Density-matrix conditions for a six-site cluster with nine bonds in the Hubbard model

The six sites have one orbital each, and the nine bonds are 1–2–3–4–5–6, 1–4, 1–6, 2–4 and 2–5. The Hamiltonian is H = −t Σ hᵢⱼ + U Σ nᵢ↑nᵢ↓, where hᵢⱼ = Σσ (c†ᵢσ cⱼσ + h.c.) hops along a bond. Here t = −1 and U = 2, so energies are in units of |t|.

We bound E₀, the lowest energy of this finite lattice model with five electrons and any spin, by minimizing ⟨H⟩ under conditions that every two-electron density matrix obeys. The dual solutions are verified in interval arithmetic.

Bounds are rounded outwards (lower ones down, upper ones up). Gaps, gains and their percentages come from the printed numbers.

The one-electron levels are −2.396, −1, −0.627, 0, 0.835 and 3.189, so five free electrons leave an open shell, with one in the orbital at −0.627. The best determinant found gives E₀ ≤ −5.240 and a Lanczos vector of spin 1/2 over 300 determinants gives E₀ ≤ −5.457, a correlation energy of 0.217.

Averaged over spin rotations and the four permutations of the sites that preserve H, the one- and two-electron density matrices have 153 distinct entries, which fix ⟨H⟩ and are tied by ⟨Σnᵢ⟩ = 5 and ⟨c†c(Σnᵢ − 5)⟩ = 0. Condition D asks for ⟨A†A⟩ ≥ 0 for every combination A of products cc, which gives blocks of 21 singlet and 15 triplet pairs. Alone, it lets all 10 electron pairs take the ground state of two electrons with the one-body terms divided by 4. That energy is at least −1.0583 for a singlet and −0.8491 for a triplet, so E₀ ≥ 10×(−1.0583) = −10.5830. This puts 4.59 electrons in one orbital.

Q does the same for c†c†, and G for c†c less a constant, with 36 charge and 36 spin operators. T1 and T2 ask for ⟨A†A + AA†⟩ ≥ 0 with A made of ccc or of c†cc, in which three-electron terms cancel; T2 has 216 spin-½ and 90 spin-3/2 operators. Symmetry splits the blocks further.

conditions | largest block | seconds | E₀ ≥ | gap/correlation energy
DQ | 12 | 0.06 | −5.918 | 212%
DG | 18 | 0.1 | −5.731 | 126%
DQG | 18 | 0.2 | −5.622 | 76%
DQG + T1 | 28 | 0.2 | −5.564 | 49%
DQG + T2 terms within a bond | 25 | 0.1 | −5.622 | 76%
DQG + T2 terms on any two sites | 46 | 0.2 | −5.617 | 74%
DQG + T1 + T2 | 88 | 0.8 | −5.499 | 19%
DQG at Sᶻ = ½, without the spin average | 35 | 0.5 | −5.567 | 51%

The optima found violate the missing conditions by these lowest eigenvalues, for A with a unit vector of coefficients over distinct products of spin orbitals.

optimum | Q (singlet, triplet) | G (charge, spin) | T1 (spin ½, 3/2) | T2 (spin ½, 3/2)
D | −1.4, −1.4 | −0.76, −6.9 | −1.4, −1.4 | −6.9, −6.9
DQ | imposed | −0.069, −0.092 | −0.049, −0.036 | −0.14, −0.13
DG | −0.12, −0.0025 | imposed | −0.13, −0.010 | −0.14, −0.024
DQG | imposed | imposed | −0.024, −0.0062 | −0.035, −0.026
DQG + T1 | imposed | imposed | imposed | −0.011, −0.016

A most violated T2 operator at the DQG optimum has 1%, 54% and 45% of its weight on one, two and three sites. Of the 0.123 that T1 and T2 gain together, T1 alone brings 47% and T2 within bonds 0%. Taking one block out of DQG lowers its unrounded bound by 0.159 for D's singlets, 0.120 for G's spin block, 0.109 for Q's singlets, 0.022 for D's triplets and 0.011 for G's charge block, and by under 0.001 for Q's triplets. Some of the uncertified optimal moments compare with the symmetry-averaged trial state's as follows.

moment | DQ | DQG | all five | trial state
⟨n₁⟩ | 0.612 | 0.655 | 0.599 | 0.550
⟨n₂⟩ | 1.032 | 1.014 | 1.094 | 1.222
⟨n₃⟩ | 0.925 | 0.890 | 0.882 | 0.813
⟨n₆⟩ | 0.789 | 0.772 | 0.731 | 0.643
⟨n₁↑n₁↓⟩ | 0.013 | 0.037 | 0.042 | 0.041
⟨n₂↑n₂↓⟩ | 0.129 | 0.150 | 0.221 | 0.321
⟨n₃↑n₃↓⟩ | 0.062 | 0.064 | 0.069 | 0.025
⟨n₆↑n₆↓⟩ | 0.042 | 0.064 | 0.075 | 0.058
⟨h₁₂⟩ | −0.554 | −0.574 | −0.571 | −0.565
⟨h₁₆⟩ | −1.029 | −1.007 | −1.037 | −1.057
⟨h₂₃⟩ | −0.813 | −0.774 | −0.743 | −0.615
⟨h₂₄⟩ | −0.795 | −0.765 | −0.997 | −1.472
⟨S₁·S₂⟩ | −0.074 | −0.086 | −0.057 | −0.031
⟨S₁·S₆⟩ | −0.207 | −0.160 | −0.139 | −0.130
⟨S₂·S₃⟩ | −0.192 | −0.114 | −0.091 | −0.031
⟨S₂·S₄⟩ | −0.158 | −0.075 | −0.147 | −0.299
natural occupation 2 | 1.429 | 1.397 | 1.593 | 1.958
natural occupation 3 | 1.406 | 1.292 | 1.235 | 1.005
natural occupation 4 | 0.125 | 0.253 | 0.124 | 0.040

As U varies, the first three rungs give these lower bounds.

U | best determinant | trial spin | E₀ ≤ | DQ | DG | DQG | last gap/correlation energy
−4 | −12.481 | 1/2 | −13.037 | −41.332 | −14.142 | −14.080 | 188%
1 | −6.303 | 1/2 | −6.354 | −6.473 | −6.410 | −6.377 | 45%
2 | −5.240 | 1/2 | −5.457 | −5.918 | −5.731 | −5.622 | 76%
4 | −4.185 | 1/2 | −4.559 | −5.495 | −5.095 | −5.046 | 130%
8 | −3.471 | 1/2 | −3.858 | −5.214 | −4.668 | −4.614 | 195%
16 | −3.233 | 3/2 | −3.407 | −5.036 | −4.417 | −4.343 | 538%